Density-matrix conditions for a six-site cluster with 11 bonds in the Hubbard model

The six sites have one orbital each, and the 11 bonds are 1–2–3–4–5–6, 1–4, 1–5, 1–6, 2–4, 2–5 and 3–5. The Hamiltonian is H = −t Σ hᵢⱼ + U Σ nᵢ↑nᵢ↓, where hᵢⱼ = Σσ (c†ᵢσ cⱼσ + h.c.) hops along a bond. Here t = 1 and U = 8, so energies are in units of t.

We bound E₀, the lowest energy of this finite lattice model with seven electrons and any spin, by minimizing ⟨H⟩ under conditions that every two-electron density matrix obeys. The dual solutions are verified in interval arithmetic.

Bounds are rounded outwards (lower ones down, upper ones up). Gaps, gains and their percentages come from the printed numbers.

The one-electron levels are −3.859, −0.779, 0.379, 1, 1.476 and 1.783, so seven free electrons leave an open shell, with one in the orbital at 1. The best determinant found, with Sᶻ = 3/2, gives E₀ ≤ 3.926 and a Lanczos vector of spin 1/2 over 300 determinants gives E₀ ≤ 3.603, a correlation energy of 0.323.

Averaged over spin rotations and the symmetry (2↔4), the one- and two-electron density matrices have 237 distinct entries, which fix ⟨H⟩ and are tied by ⟨Σnᵢ⟩ = 7 and ⟨c†c(Σnᵢ − 7)⟩ = 0. Condition D asks for ⟨A†A⟩ ≥ 0 for every combination A of products cc, which gives blocks of 21 singlet and 15 triplet pairs. Alone, it lets all 21 electron pairs take the ground state of two electrons with the one-body terms divided by 6. That energy is at least −1.0413 for a singlet and −0.7731 for a triplet, so E₀ ≥ 21×(−1.0413) = −21.8673. This puts 6.06 electrons in one orbital.

Q does the same for c†c†, and G for c†c less a constant, with 36 charge and 36 spin operators. T1 and T2 ask for ⟨A†A + AA†⟩ ≥ 0 with A made of ccc or of c†cc, in which three-electron terms cancel; T2 has 216 spin-½ and 90 spin-3/2 operators. Symmetry splits the blocks further.

conditions | largest block | seconds | E₀ ≥ | gap/correlation energy
DQ | 16 | 0.06 | 2.397 | 373%
DG | 26 | 0.1 | 1.778 | 565%
DQG | 26 | 0.1 | 3.022 | 180%
DQG + T1 | 45 | 0.3 | 3.307 | 92%
DQG + T2 terms within a bond | 50 | 0.2 | 3.094 | 158%
DQG + T2 terms on any two sites | 68 | 0.3 | 3.172 | 133%
DQG + T1 + T2 | 140 | 1.7 | 3.452 | 47%
DQG at Sᶻ = ½, without the spin average | 51 | 0.5 | 3.121 | 149%

The optima found violate the missing conditions by these lowest eigenvalues, for A with a unit vector of coefficients over distinct products of spin orbitals.

optimum | Q (singlet, triplet) | G (charge, spin) | T1 (spin ½, 3/2) | T2 (spin ½, 3/2)
D | −2.2, −2.2 | −2.8, −15 | −2.3, −2.3 | −15, −15
DQ | imposed | −0.29, −0.31 | −0.17, −0.15 | −0.38, −0.39
DG | −0.19, −0.056 | imposed | −0.15, −0.057 | −0.22, −0.13
DQG | imposed | imposed | −0.082, −0.021 | −0.13, −0.064
DQG + T1 | imposed | imposed | imposed | −0.023, −0.037

A most violated T2 operator at the DQG optimum has 1%, 66% and 33% of its weight on one, two and three sites. Of the 0.430 that T1 and T2 gain together, T1 alone brings 66% and T2 within bonds 17%. Taking one block out of DQG lowers its unrounded bound by 1.186 for Q's singlets, 0.103 for G's spin block, 0.052 for D's singlets, 0.033 for G's charge block and 0.030 for Q's triplets, and by under 0.001 for D's triplets. Some of the uncertified optimal moments compare with the symmetry-averaged trial state's as follows.

moment | DQ | DQG | all five | trial state
⟨n₁⟩ | 1.193 | 1.183 | 1.184 | 1.192
⟨n₂⟩ | 1.168 | 1.163 | 1.177 | 1.189
⟨n₃⟩ | 1.172 | 1.171 | 1.169 | 1.165
⟨n₅⟩ | 1.139 | 1.170 | 1.152 | 1.145
⟨n₆⟩ | 1.161 | 1.149 | 1.141 | 1.120
⟨n₁↑n₁↓⟩ | 0.201 | 0.197 | 0.204 | 0.211
⟨n₂↑n₂↓⟩ | 0.172 | 0.171 | 0.188 | 0.201
⟨n₃↑n₃↓⟩ | 0.179 | 0.179 | 0.182 | 0.180
⟨n₅↑n₅↓⟩ | 0.157 | 0.186 | 0.184 | 0.187
⟨n₆↑n₆↓⟩ | 0.169 | 0.159 | 0.156 | 0.137
⟨h₁₂⟩ | 0.698 | 0.573 | 0.552 | 0.556
⟨h₁₅⟩ | 0.240 | 0.316 | 0.357 | 0.381
⟨h₁₆⟩ | 0.608 | 0.648 | 0.550 | 0.438
⟨h₂₃⟩ | 0.490 | 0.507 | 0.463 | 0.432
⟨h₂₄⟩ | 0.378 | 0.381 | 0.361 | 0.378
⟨S₁·S₂⟩ | −0.255 | −0.138 | −0.110 | −0.131
⟨S₁·S₅⟩ | 0.015 | 0.058 | 0.041 | 0.044
⟨S₁·S₆⟩ | −0.156 | −0.161 | −0.108 | −0.018
⟨S₂·S₃⟩ | −0.087 | −0.087 | −0.033 | −0.021
natural occupation 3 | 1.629 | 1.371 | 1.365 | 1.419
natural occupation 4 | 0.979 | 0.973 | 0.997 | 1.000
natural occupation 5 | 0.372 | 0.631 | 0.592 | 0.521

As the electron number N varies, the first three rungs give these lower bounds.

N | best determinant | trial spin | E₀ ≤ | DQ | DG | DQG | last gap/correlation energy
3 | −6.323 | 1/2 | −7.177 | −7.757 | −7.300 | −7.284 | 13%
4 | −5.471 | 0 | −6.569 | −7.701 | −6.889 | −6.871 | 28%
5 | −3.836 | 1/2 | −4.651 | −6.651 | −5.538 | −5.514 | 106%
6 | −1.890 | 0 | −2.357 | −3.932 | −3.068 | −2.944 | 126%
7 | 3.926 | 1/2 | 3.603 | 2.397 | 1.778 | 3.022 | 180%
8 | 11.362 | 1 | 11.198 | 10.633 | 8.190 | 10.944 | 155%
9 | 19.742 | 1/2 | 19.721 | 19.489 | 16.035 | 19.648 | 348%